Building Bazley's bound for ¹A₁, ³A₁ and ³B₂ in He₂H₂⁴⁺ (triangle with a tail, R = 1.5 bohr)

Two electrons move in the continuum around fixed nuclei: H(1), H(2) and He(1) form an equilateral triangle of side R, and He(2) is a distance R beyond He(1), on the line from the triangle's centre, where R = 1.5. In atomic units Ĥ = h₁ + h₂ + 1/r₁₂, with h = −∇²/2 − 1/r_H(1) − 1/r_H(2) − 2/r_He(1) − 2/r_He(2). Energies omit the nuclear repulsion, 1/1.5 + 2·2/1.5 + 4/1.5 + 2·2/2.898 ≈ 7.380. The point group is C2v, with H(1) at (0, 0.75, −1.37), H(2) at (0, −0.75, −1.37), He(1) at (0, 0, −0.07) and He(2) at (0, 0, 1.43). In each of the sectors ¹A₁ (totally symmetric), ³A₁ and ³B₂ (transforming like y), the levels are E₀ ≤ E₁ ≤ …, with each multiplet counted once. Which configurations carry the lower bound on E₀?

Bounds are rounded outwards (lower ones down, upper ones up). Gaps and percentages come from the printed numbers.

The states of h below −0.9 are counted by the eigenvalues above 1 of its Birman–Schwinger kernel. Expanding that in 2024 Sturmians, with a bound on the rest, shows that eigenvalue number 28 is at most 0.979, so there are only 27: 12×a₁ + 6×b₂ + 6×b₁ + 3×a₂. Gaussian orbitals |i⟩ approximate those, and 3×b₁ + 2×b₂ + 5×a₁ + a₂ more, marked °, allow for correlation. Bounds on their residuals prove h ≥ Σ eᵢ|i⟩⟨i| − 0.9(1 − P), where P projects on all 38. These are the main ones used below, with their radius about the centre of charge, their mean inverse distance from each kind of centre (which shows where they sit) and their e:

orbital | √⟨r²⟩ | ⟨1/r_H(1)⟩ | ⟨1/r_He(1)⟩ | ⟨1/r_He(2)⟩ | e
1a₁ | 0.932 | 0.62 | 1.85 | 0.89 | −4.747
2a₁ | 1.50 | 0.51 | 0.91 | 1.75 | −3.817
3a₁ | 1.74 | 0.98 | 0.93 | 0.56 | −2.846
1b₂ | 1.65 | 0.74 | 0.76 | 0.49 | −2.627
2b₂ | 2.1 | 0.62 | 0.57 | 0.60 | −2.000
4a₁ | 2.2 | 0.44 | 0.63 | 0.57 | −1.953
5a₁ | 2.8 | 0.38 | 0.51 | 0.61 | −1.673
7a₁ | 3.2 | 0.45 | 0.49 | 0.41 | −1.417
3b₂ | 3.1 | 0.39 | 0.48 | 0.37 | −1.400
11a₁ | 4.7 | 0.26 | 0.31 | 0.33 | −0.972
7b₂° | 2.4 | 0.79 | 0.82 | 0.55 | −0.740
13a₁° | 2.3 | 0.60 | 1.19 | 1.01 | −0.736
17a₁° | 2.9 | 0.47 | 0.76 | 0.91 | −0.299

Without repulsion a configuration has its bare energy, the sum of its e. A state with an electron outside P is only known to lie above −4.747 − 0.9 = −5.647, a ceiling on every bound from these orbitals. Bazley's projection restores part of the repulsion: by Cauchy–Schwarz, 1/r₁₂ is at least the operator that is (Q r₁₂ Q)⁻¹ on a set Q of configurations and 0 elsewhere, so that replacement lowers every level. A bound is set either by an eigenvalue of the matrix inside Q or by something left outside. Q starts from the lowest configuration. Each later step adds the lowest one outside if that holds the bound down, and otherwise the one that gains most at that step. The first few give a certificate: with their bare energies D on a diagonal and a rounded matrix M ≥ Q r₁₂ Q, completing squares in D + M⁻¹ − x leaves as many negative ones as there are eigenvalues below x. That is done with the exact M⁻¹ and shown rounded, without terms under 0.0005, and rounding M and x can leave it a little below the table's row for the same configurations. The conclusions use each table's last row, and not these short certificates.

¹A₁ has 17·18/2 (a₁⊗a₁) + 8·9/2 (b₂⊗b₂) + 9·10/2 (b₁⊗b₁) + 4·5/2 (a₂⊗a₂) = 244 configurations. From above, 256 correlated Gaussians give −8.4768, which leaves 1.0172 to recover from bare (1a₁)².

added to Q | its bare energy | bound set by | E₀ ≥ | recovered
(1a₁)² | −4.747 − 4.747 = −9.494 | Q's matrix | −8.641 | 83.9%
1a₁ 3a₁ | −4.747 − 2.846 = −7.593 | Q's matrix | −8.611 | 86.8%
(2a₁)² | −3.817 − 3.817 = −7.634 | Q's matrix | −8.595 | 88.4%
1a₁ 4a₁ | −4.747 − 1.953 = −6.700 | Q's matrix | −8.587 | 89.2%
(3a₁)² | −2.846 − 2.846 = −5.692 | Q's matrix | −8.584 | 89.5%
1a₁ 7a₁ | −4.747 − 1.417 = −6.164 | Q's matrix | −8.581 | 89.8%
1a₁ 13a₁° | −4.747 − 0.736 = −5.483 | Q's matrix | −8.577 | 90.1%
all 244 |  | Q's matrix | −8.528 | 95.0%

For the first three, with x = −8.596:

rows of M | rows of M⁻¹, to four decimals | diagonal of D + M⁻¹ − x
1.172  −0.331  0.268 | 0.9245  0.1448  −0.1328 | 0.0265
−0.331  1.814  −0.326 | 0.1448  0.5962  0.1030 | 1.5992
0.268  −0.326  1.510 | −0.1328  0.1030  0.7081 | 1.6701

The quadratic form is about 1.670(v₃ − 0.080v₁ + 0.062v₂)² + 1.593(v₂ + 0.096v₁)² + 0.0013v₁². Outside Q nothing is below 1a₁ 2a₁ at −8.564, so E₀ ≥ −8.596, against the table's −8.595.

³A₁ has 17·16/2 (a₁⊗a₁) + 8·7/2 (b₂⊗b₂) + 9·8/2 (b₁⊗b₁) + 4·3/2 (a₂⊗a₂) = 206 configurations. From above, 256 correlated Gaussians give −7.9546, which leaves 0.6094 to recover from bare 1a₁ 2a₁.

added to Q | its bare energy | bound set by | E₀ ≥ | recovered
1a₁ 2a₁ | −4.747 − 3.817 = −8.564 | Q's matrix | −8.017 | 89.8%
2a₁ 3a₁ | −3.817 − 2.846 = −6.663 | Q's matrix | −8.000 | 92.6%
1a₁ 5a₁ | −4.747 − 1.673 = −6.420 | Q's matrix | −7.995 | 93.4%
2a₁ 5a₁ | −3.817 − 1.673 = −5.490 | Q's matrix | −7.991 | 94.0%
3a₁ 5a₁ | −2.846 − 1.673 = −4.519 | Q's matrix | −7.990 | 94.2%
2a₁ 17a₁° | −3.817 − 0.299 = −4.116 | Q's matrix | −7.988 | 94.5%
2a₁ 11a₁ | −3.817 − 0.972 = −4.789 | Q's matrix | −7.986 | 94.8%
all 206 |  | Q's matrix | −7.969 | 97.6%

For the first three, with x = −7.996:

rows of M | rows of M⁻¹, to four decimals | diagonal of D + M⁻¹ − x
1.827  −0.430  −0.247 | 0.5753  0.0913  0.0480 | 0.0073
−0.430  2.639  0.136 | 0.0913  0.3944  −0.0115 | 1.7274
−0.247  0.136  2.704 | 0.0480  −0.0115  0.3748 | 1.9508

The quadratic form is about 1.951(v₃ + 0.025v₁ − 0.006v₂)² + 1.727(v₂ + 0.053v₁)² + 0.0013v₁². Outside Q nothing is below 1a₁ 3a₁ at −7.593, so E₀ ≥ −7.996, against the table's −7.995.

³B₂ has 17·8 (a₁⊗b₂) + 9·4 (b₁⊗a₂) = 172 configurations. From above, 256 correlated Gaussians give −6.7839, which leaves 0.5901 to recover from bare 1a₁ 1b₂.

added to Q | its bare energy | bound set by | E₀ ≥ | recovered
1a₁ 1b₂ | −4.747 − 2.627 = −7.374 | Q's matrix | −6.844 | 89.8%
1a₁ 3b₂ | −4.747 − 1.400 = −6.147 | Q's matrix | −6.834 | 91.5%
2a₁ 2b₂ | −3.817 − 2.000 = −5.817 | Q's matrix | −6.830 | 92.2%
1b₂ 4a₁ | −2.627 − 1.953 = −4.580 | Q's matrix | −6.826 | 92.9%
3a₁ 1b₂ | −2.846 − 2.627 = −5.473 | Q's matrix | −6.822 | 93.5%
2a₁ 1b₂ | −3.817 − 2.627 = −6.444 | Q's matrix | −6.820 | 93.9%
1a₁ 7b₂° | −4.747 − 0.740 = −5.487 | Q's matrix | −6.818 | 94.2%
all 172 |  | Q's matrix | −6.804 | 96.6%

For the first three, with x = −6.83:

rows of M | rows of M⁻¹, to four decimals | diagonal of D + M⁻¹ − x
1.887  −0.398  −0.241 | 0.5511  0.0693  0.0515 | 0.0071
−0.398  3.046  0.163 | 0.0693  0.3382  −0.0163 | 1.0212
−0.241  0.163  2.362 | 0.0515  −0.0163  0.4297 | 1.4427

The quadratic form is about 1.443(v₃ + 0.036v₁ − 0.011v₂)² + 1.021(v₂ + 0.068v₁)² + 0.0005v₁². Outside Q nothing is below 1a₁ 2b₂ at −6.747, so E₀ ≥ −6.83.

Taking out of the full Q every configuration with an orbital of one symmetry lowers the bounds by:

orbitals | ¹A₁ | ³A₁ | ³B₂
a₁ | 0.966 (to bare (1a₁)²) | 0.595 (to bare 1a₁ 2a₁) | 0.570 (to bare 1a₁ 1b₂)
b₂ | 0.007 | 0.001 | 0.570 (to bare 1a₁ 1b₂)
b₁ | 0.010 | 0.002 | 0.003
a₂ | under 0.001 | under 0.001 | 0.003

The full bounds took 160 s. In the vector that attains each (uncertified), the slack comes from the projected repulsion and from replacing h by e. Those two parts reach from the unrounded bound up to that vector's own true energy, and so need not add up to the gap to the Gaussians' upper bound. That gap is also given relative to the ionization energy (the ion's ground energy, from a separate trial function, less this level's upper bound: −4.744 + 8.476 = 3.732 for ¹A₁, −4.744 + 7.954 = 3.210 for ³A₁, −4.744 + 6.783 = 2.039 for ³B₂).

sector | leading weights | true − projected repulsion | ⟨h₁ + h₂⟩ − bare | gap
¹A₁ | (1a₁)² 0.945, 1a₁ 2a₁ 0.021, 1a₁ 3a₁ 0.015 | 0.9292 − 0.8757 = 0.0535 | 0.0069 | 0.0512 (1.4%)
³A₁ | 1a₁ 2a₁ 0.992, 2a₁ 3a₁ 0.0044, 1a₁ 5a₁ 0.0011 | 0.5857 − 0.5793 = 0.0064 | 0.0078 | 0.0144 (0.45%)
³B₂ | 1a₁ 1b₂ 0.983, 1a₁ 3b₂ 0.0066, 2a₁ 1b₂ 0.0039 | 0.5679 − 0.5491 = 0.0188 | 0.0048 | 0.0201 (0.99%)